Two-dimensional He₂³⁺ at a bond length of 8, odd in x and z: a moment bootstrap for the energy, and which identities to add

An electron moves in the xz plane around two fixed nuclei on the z axis: A, of charge 2, at z = −4, and B, of charge 2, at z = 4. Its distances are a from A and b from B. E is the lowest level that is odd in x and z. In atomic units, without the constant Coulomb energy between A and B,
  H = −∇²/2 + V, with V = −2/a − 2/b.
A large variational calculation gives E ≈ −1.137853 (computed), and the continuum for this symmetry starts at 0. The task is to prove a lower bound without a basis set.

Use the elliptic coordinates λ = (a + b)/8 and μ = (a − b)/8, and let p = λ² − μ², so that λ ≥ 1, −1 ≤ μ ≤ 1 and V = −λ/p. The lowest state is unique and has no nodes beyond those that its symmetry forces, so it is χ times a function of λ and μ that is even in μ, where χ = xz. As ∇²χ = 0, ∇²(χf) = χΔf, where Δf = ∇²f + 2∇χ·∇f/χ. Then
  |∇λ|² = (λ² − 1)/(16p), |∇μ|² = (1 − μ²)/(16p), ∇λ·∇μ = 0, Δλ = 5λ/(16p) − 1/(8λp), Δμ = 1/(8μp) − 5μ/(16p).

Let ψ be the lowest state, ⟨X⟩ the mean of X with weight |ψ|², and g = ∇ ln(ψ/χ). For any function f, ⟨f(H − E)⟩ = 0, which after integrating by parts reads
  ⟨f|g|²/2 + f(V − E) − Δf/4⟩ = 0.
For any vector field Y, integrating by parts gives
  ⟨Y·g + div Y/2⟩ = 0,
where div includes the weight |χ|², so that div(h∇v) = ∇h·∇v + hΔv. Here Y and ∇f must stay bounded near the charges, have no jumps, and grow at most like a power, so that no boundary term is left. The bootstrap keeps a few of these identities, forgets that they come from a wave function, and allows any probability distribution of the configuration and of g that satisfies them. The bound is the lowest energy of any allowed distribution. An identity that this distribution already satisfies can't improve it alone. One that it violates may not either, if other distributions tie with it. To prove a bound, add the identities with multipliers, so that f and Y become sums. Completing the square in g gives
  ⟨f(V − E) − Δf/4 + div Y/2 − |Y|²/(2f)⟩ ≤ 0, provided that f ≥ 0.
So if the function in these brackets is nowhere negative with E₀ in place of E, then (E − E₀)⟨f⟩ ≥ 0, and E ≥ E₀. “Proved” means that this was verified rigorously for all configurations by Bernstein subdivision. Proved bounds are rounded down, and the gaps and their percentages come from the bounds and E as printed. Limits are for ε → 0⁺, and a vanishing probability can still add to a mean that is large there. The distributions are rounded, so they meet even the kept identities only to within about 3% of their terms.

Each round scans a list of 26 simple identities for single additions, taking each f with its matching Y. It also looks for groups, by adding all the identities up to some degree and, if they gain, dropping the least useful in turn. It sets aside additions that gain too little, are numerically doubtful, or would bring more than 6 new identities or 17 in all. Of the rest it keeps the one with the largest estimate of ln(old gap/new gap)/(n + 1), even if another has a better bound. Here n is the number of identities added, and the gap is to the computed E. Any other additions shown are picked afterwards, and only if their bounds are worse and don't nearly tie. The tests on the distributions also come afterwards, and play no part in the choice.

Start with (1) and (2):
  (1) f = 1: ⟨|g|²⟩/2 − ⟨λ/p⟩ − E = 0.
  (2) Y = ∇λ: ⟨∇λ·g⟩ + 5⟨λ/p⟩/32 − ⟨1/(λp)⟩/16 = 0.
With f = 1 and Y = 10.7∇λ, E ≥ −3.6 is proved, which leaves a gap of 2.5 to the computed E.
The allowed distribution with the lowest energy is about this one (computed), which no wave function has:
  probability 1 at λ = 1/ε + 1, μ = 0 (far away, in the midplane), with g = −10.7∇λ
  probability 14ε at λ = 1 + ε, μ = 1 (at B), with g = −10.7∇λ

Round 1. Some of the candidate identities, tested on this distribution with E = −3.6:
  (3) Y = μ∇μ: ⟨μ∇μ·g⟩ + 3⟨1/p⟩/32 − 3⟨μ²/p⟩/16 = 0.
    Here the left side is 0 + 0.66 − 1.31 ≈ −0.65.
  (4) f = λ: ⟨λ|g|²⟩/2 + ⟨1/(λp)⟩/32 − 5⟨λ/p⟩/64 − ⟨λ²/p⟩ − E⟨λ⟩ = 0.
    Here the left side tends to +∞.
  (5) Y = λ∇λ: ⟨λ∇λ·g⟩ + 3⟨λ²/p⟩/16 − 3⟨1/p⟩/32 = 0.
    Here the left side tends to −∞.
  (6) Y = λμ∇μ: ⟨λμ∇μ·g⟩ + 3⟨λ/p⟩/32 − 3⟨λμ²/p⟩/16 = 0.
    Here the left side is 0 + 0.66 − 1.31 ≈ −0.65.
  (7) f = λ³: ⟨λ³|g|²⟩/2 + 3⟨λ/p⟩/16 − 21⟨λ³/p⟩/64 − ⟨λ⁴/p⟩ − E⟨λ³⟩ = 0.
    Here the left side tends to +∞.
  (8) Y = λ³∇λ: ⟨λ³∇λ·g⟩ + ⟨λ⁴/p⟩/4 − 5⟨λ²/p⟩/32 = 0.
    Here the left side tends to −∞.
Adding identities to those kept so far would give (computed):
  (3): E ≥ −1.26
  (4) and (5): E ≥ −2.97
  (6): E ≥ −1.35
  (7) and (8): E ≥ −2.97
Keep (3). With f = 1 and Y = 6.35∇λ − 4.7μ∇μ, E ≥ −1.261 is proved, which leaves a gap of 0.12.
The allowed distribution with the lowest energy is about this one (computed), which no wave function has:
  probability 0.51 at λ = 91, μ = 1 (on the axis, 360 from B), with g = −6.35∇λ + 4.7∇μ
  probability 0.49 at λ = 1, μ = 0.88 (between A and B, 0.48 from B), with g = −6.35∇λ + 4.14∇μ

Round 2. Some of the candidate identities, tested on this distribution with E = −1.261:
  (4) as above.
    Here the left side is 58.7 + 0.07 − 0.2 − 2.7 + 59.1 ≈ 115.0.
Adding identities to those kept so far would give (computed):
  (4): E ≥ −1.179
Keep (4). With f = 1 + 0.1λ and Y = 7.25∇λ − 5μ∇μ, E ≥ −1.18 is proved, which leaves a gap of 0.042.
The allowed distribution with the lowest energy is about this one (computed), which no wave function has:
  probability 0.8 at λ = 1.238, μ = 0.88 (1.4 from B), with g = −6.45∇λ + 3.92∇μ
  probability 0.2 at λ = 1, μ = 0.87 (between A and B, 0.52 from B), with g = −6.59∇λ + 3.95∇μ

Round 3. Some of the candidate identities, tested on this distribution with E = −1.18:
  (9) f = μ²: ⟨μ²|g|²⟩/2 − 3⟨1/p⟩/32 + 3⟨μ²/p⟩/16 − ⟨λμ²/p⟩ − E⟨μ²⟩ = 0.
    Here the left side is 0.73 − 0.18 + 0.27 − 1.63 + 0.91 ≈ 0.10.
  (10) Y = μ²∇λ: ⟨μ²∇λ·g⟩ + 5⟨λμ²/p⟩/32 − ⟨μ²/(λp)⟩/16 = 0.
    Here the left side is −0.175 + 0.255 − 0.080 ≈ 0.000.
  (11) f = λ²: ⟨λ²|g|²⟩/2 + 3⟨1/p⟩/32 − 3⟨λ²/p⟩/16 − ⟨λ³/p⟩ − E⟨λ²⟩ = 0.
    Here the left side is 1.39 + 0.18 − 0.46 − 2.82 + 1.68 ≈ −0.03.
  (12) Y = λ²∇λ: ⟨λ²∇λ·g⟩ + 7⟨λ³/p⟩/32 − ⟨λ/p⟩/8 = 0.
    Here the left side is −0.347 + 0.618 − 0.266 ≈ 0.005.
Adding identities to those kept so far would give (computed):
  (9) and (10): E ≥ −1.145
  (11) and (12): no gain (meaning under about 1% of what is left to gain)
Keep (9) and (10). Leaving one of them out would give, for example (computed):
  (9) alone: E ≥ −1.169
  (10) alone: no gain
With f = 1 + 0.14λ + 0.625μ² and Y = (7.64 + 3.7μ²)∇λ − 6.934μ∇μ, E ≥ −1.1453 is proved, which leaves a gap of 0.0074.
The allowed distribution with the lowest energy is about this one (computed), which no wave function has:
  probability 0.64 at λ = 1.227, μ = 0.79 (1.7 from B), with g = −6.37∇λ + 3.51∇μ
  probability 0.18 at λ = 1, μ = 0.8 (between A and B, 0.80 from B), with g = −6.5∇λ + 3.6∇μ
  probability 0.18 at λ = 1.265, μ = 1 (on the axis, 1.1 from B), with g = −6.29∇λ + 3.85∇μ
  probability 0.5ε at λ = 1 + ε, μ = 1 (at B), with g = −6.42∇λ + 3.93∇μ

Round 4. Some of the candidate identities, tested on this distribution with E = −1.1453:
  (13) f = μ⁴: ⟨μ⁴|g|²⟩/2 − 5⟨μ²/p⟩/16 + ⟨μ⁴/p⟩/2 − ⟨λμ⁴/p⟩ − E⟨μ⁴⟩ = 0.
    Here the left side is 0.47 − 0.41 + 0.52 − 1.18 + 0.58 ≈ −0.02.
  (14) Y = μ⁴∇λ: ⟨μ⁴∇λ·g⟩ + 5⟨λμ⁴/p⟩/32 − ⟨μ⁴/(λp)⟩/16 = 0.
    Here the left side is −0.128 + 0.185 − 0.058 ≈ −0.001.
  (7) as above.
    Here the left side is 1.58 + 0.38 − 0.89 − 3.16 + 1.98 ≈ −0.11.
  (8) as above.
    Here the left side is −0.413 + 0.791 − 0.363 ≈ 0.015.
  (5) as above.
    Here the left side is −0.269 + 0.436 − 0.166 ≈ 0.001.
  (15) Y = λ²μ∇μ: ⟨λ²μ∇μ·g⟩ + 3⟨λ²/p⟩/32 − 3⟨λ²μ²/p⟩/16 = 0.
    Here the left side is 0.104 + 0.218 − 0.325 ≈ −0.003.
  (11) as above.
    Here the left side is 1.29 + 0.17 − 0.44 − 2.70 + 1.64 ≈ −0.04.
  (12) as above.
    Here the left side is −0.333 + 0.590 − 0.253 ≈ 0.004.
Adding identities to those kept so far would give (computed):
  (13) and (14): E ≥ −1.1418
  (7) and (8): no gain
  (5): no gain
  (15): no gain
  (11) and (12): no gain
Keep (13) and (14). Leaving one of them out would give, for example (computed):
  (13) alone: E ≥ −1.1445
  (14) alone: no gain
With f = 1 + 0.15λ + 0.995μ² − 0.25μ⁴ and Y = (7.652 + 6.2μ² − 1.7μ⁴)∇λ − 7.653μ∇μ, E ≥ −1.1419 is proved, which leaves a gap of 0.0040.
The allowed distribution with the lowest energy is about this one (computed), which no wave function has:
  probability 0.513 at λ = 1.251, μ = 0.92 (1.3 from B), with g = −6.31∇λ + 3.8∇μ
  probability 0.31 at λ = 1.206, μ = 0.66 (2.2 from B), with g = −6.4∇λ + 3.22∇μ
  probability 0.089 at λ = 1, μ = 0.92 (between A and B, 0.32 from B), with g = −6.44∇λ + 3.88∇μ
  probability 0.088 at λ = 1, μ = 0.68 (between A and B, 1.3 from B), with g = −6.52∇λ + 3.34∇μ

Round 5. Some of the candidate identities, tested on this distribution with E = −1.1419:
  (5) as above.
    Here the left side is −0.266 + 0.432 − 0.165 ≈ 0.001.
  (11) as above.
    Here the left side is 1.27 + 0.17 − 0.43 − 2.67 + 1.63 ≈ −0.03.
  (12) as above.
    Here the left side is −0.329 + 0.585 − 0.250 ≈ 0.006.
  (16) Y = μ⁵∇μ: ⟨μ⁵∇μ·g⟩ + 7⟨μ⁴/p⟩/32 − 5⟨μ⁶/p⟩/16 = 0.
    Here the left side is 0.038 + 0.223 − 0.258 ≈ 0.003.
  (17) f = λμ²: ⟨λμ²|g|²⟩/2 − 3⟨λ/p⟩/32 + ⟨μ²/(λp)⟩/32 + 7⟨λμ²/p⟩/64 − ⟨λ²μ²/p⟩ − E⟨λμ²⟩ = 0.
    Here the left side is 0.76 − 0.19 + 0.04 + 0.16 − 1.70 + 0.94 ≈ 0.01.
  (18) Y = λμ²∇λ: ⟨λμ²∇λ·g⟩ + 3⟨λ²μ²/p⟩/16 − 3⟨μ²/p⟩/32 = 0.
    Here the left side is −0.197 + 0.320 − 0.122 ≈ 0.001.
  (6) as above.
    Here the left side is 0.090 + 0.188 − 0.278 ≈ 0.000.
Adding identities to those kept so far would give (computed):
  (5): no gain
  (11) and (12): no gain
  (16): E ≥ −1.1405
  (17) and (18): E ≥ −1.1417
  (6): no gain
Keep (16). With f = 1 + 0.126λ + 0.95μ² − 0.65μ⁴ and Y = (7.435 + 6μ² − 4.3μ⁴)∇λ + (1.1μ⁵ − 7.594μ)∇μ, E ≥ −1.1406 is proved, which leaves a gap of 0.0027.
The allowed distribution with the lowest energy is left out, because once rounded it would make an addition that gains look useless.

Round 6. Adding identities to those kept so far would give (computed):
  (5): no gain
  (11) and (12): no gain
  (15): E ≥ −1.14046
  (5), (7), (11) and (12): E ≥ −1.13862
Keep (5), (7), (11) and (12). Leaving one of them out would give, for example (computed):
  (5), (11) and (12) alone: no gain
  (5), (7) and (11) alone: E ≥ −1.13886
With f = 1 + 0.3702λ − 0.32λ² + 0.951μ² + 0.09λ³ − 0.69μ⁴ and Y = (9.1223 − 2.6λ + 0.8λ² + 6.08μ² − 4.4μ⁴)∇λ + (1.2μ⁵ − 7.582μ)∇μ, E ≥ −1.13864 is proved, which leaves a gap of 0.00079.
The allowed distribution with the lowest energy is about this one (computed), which no wave function has:
  probability 0.386 at λ = 1.15, μ = 0.94 (0.84 from B), with g = −6.33∇λ + 4.33∇μ
  probability 0.35 at λ = 1.181, μ = 0.68 (2.0 from B), with g = −6.31∇λ + 3.48∇μ
  probability 0.14 at λ = 1.52, μ = 0.89 (2.5 from B), with g = −6.22∇λ + 4.16∇μ
  probability 0.067 at λ = 1, μ = 0.71 (between A and B, 1.2 from B), with g = −6.42∇λ + 3.58∇μ
  probability 0.057 at λ = 1, μ = 0.9 (between A and B, 0.40 from B), with g = −6.42∇λ + 4.19∇μ

Round 7. Some of the candidate identities, tested on this distribution with E = −1.13864:
  (19) Y = μ³∇μ: ⟨μ³∇μ·g⟩ + 5⟨μ²/p⟩/32 − ⟨μ⁴/p⟩/4 = 0.
    Here the left side is 0.057 + 0.209 − 0.264 ≈ 0.002.
  (20) Y = μ⁶∇λ: ⟨μ⁶∇λ·g⟩ + 5⟨λμ⁶/p⟩/32 − ⟨μ⁶/(λp)⟩/16 = 0.
    Here the left side is −0.107 + 0.154 − 0.048 ≈ −0.001.
  (8) as above.
    Here the left side is −0.432 + 0.799 − 0.365 ≈ 0.002.
  (21) f = μ⁶: ⟨μ⁶|g|²⟩/2 − 21⟨μ⁴/p⟩/32 + 15⟨μ⁶/p⟩/16 − ⟨λμ⁶/p⟩ − E⟨μ⁶⟩ = 0.
    Here the left side is 0.410 − 0.693 + 0.812 − 0.988 + 0.466 ≈ 0.007.
  (15) as above.
    Here the left side is 0.110 + 0.219 − 0.328 ≈ 0.001.
  (6) as above.
    Here the left side is 0.096 + 0.190 − 0.285 ≈ 0.001.
Adding identities to those kept so far would give (computed):
  (8): no gain
  (19), (20) and (21): E ≥ −1.13823
  (15): no gain
  (19): E ≥ −1.13852
  (6): E ≥ −1.13861
Keep (19), (20) and (21). Leaving one of them out would give, for example (computed):
  (19) and (20) alone: E ≥ −1.13852
  (19) and (21) alone: E ≥ −1.13849
With f = 1 + 0.3719λ − 0.305λ² + 0.52996μ² + 0.08λ³ − 0.666μ⁴ + 0.27μ⁶ and Y = (8.86055 − 2.1λ + 0.6λ² + 3.368μ² − 4.2μ⁴ + 1.7μ⁶)∇λ + (−8.1287μ + 3.3μ³ − 0.6μ⁵)∇μ, E ≥ −1.13824 is proved, which leaves a gap of 0.00039.
One more round was tried, but did not end in a better proved bound.

With 16 identities, the gap is 0.016% of the first one, and 0.034% of the binding energy.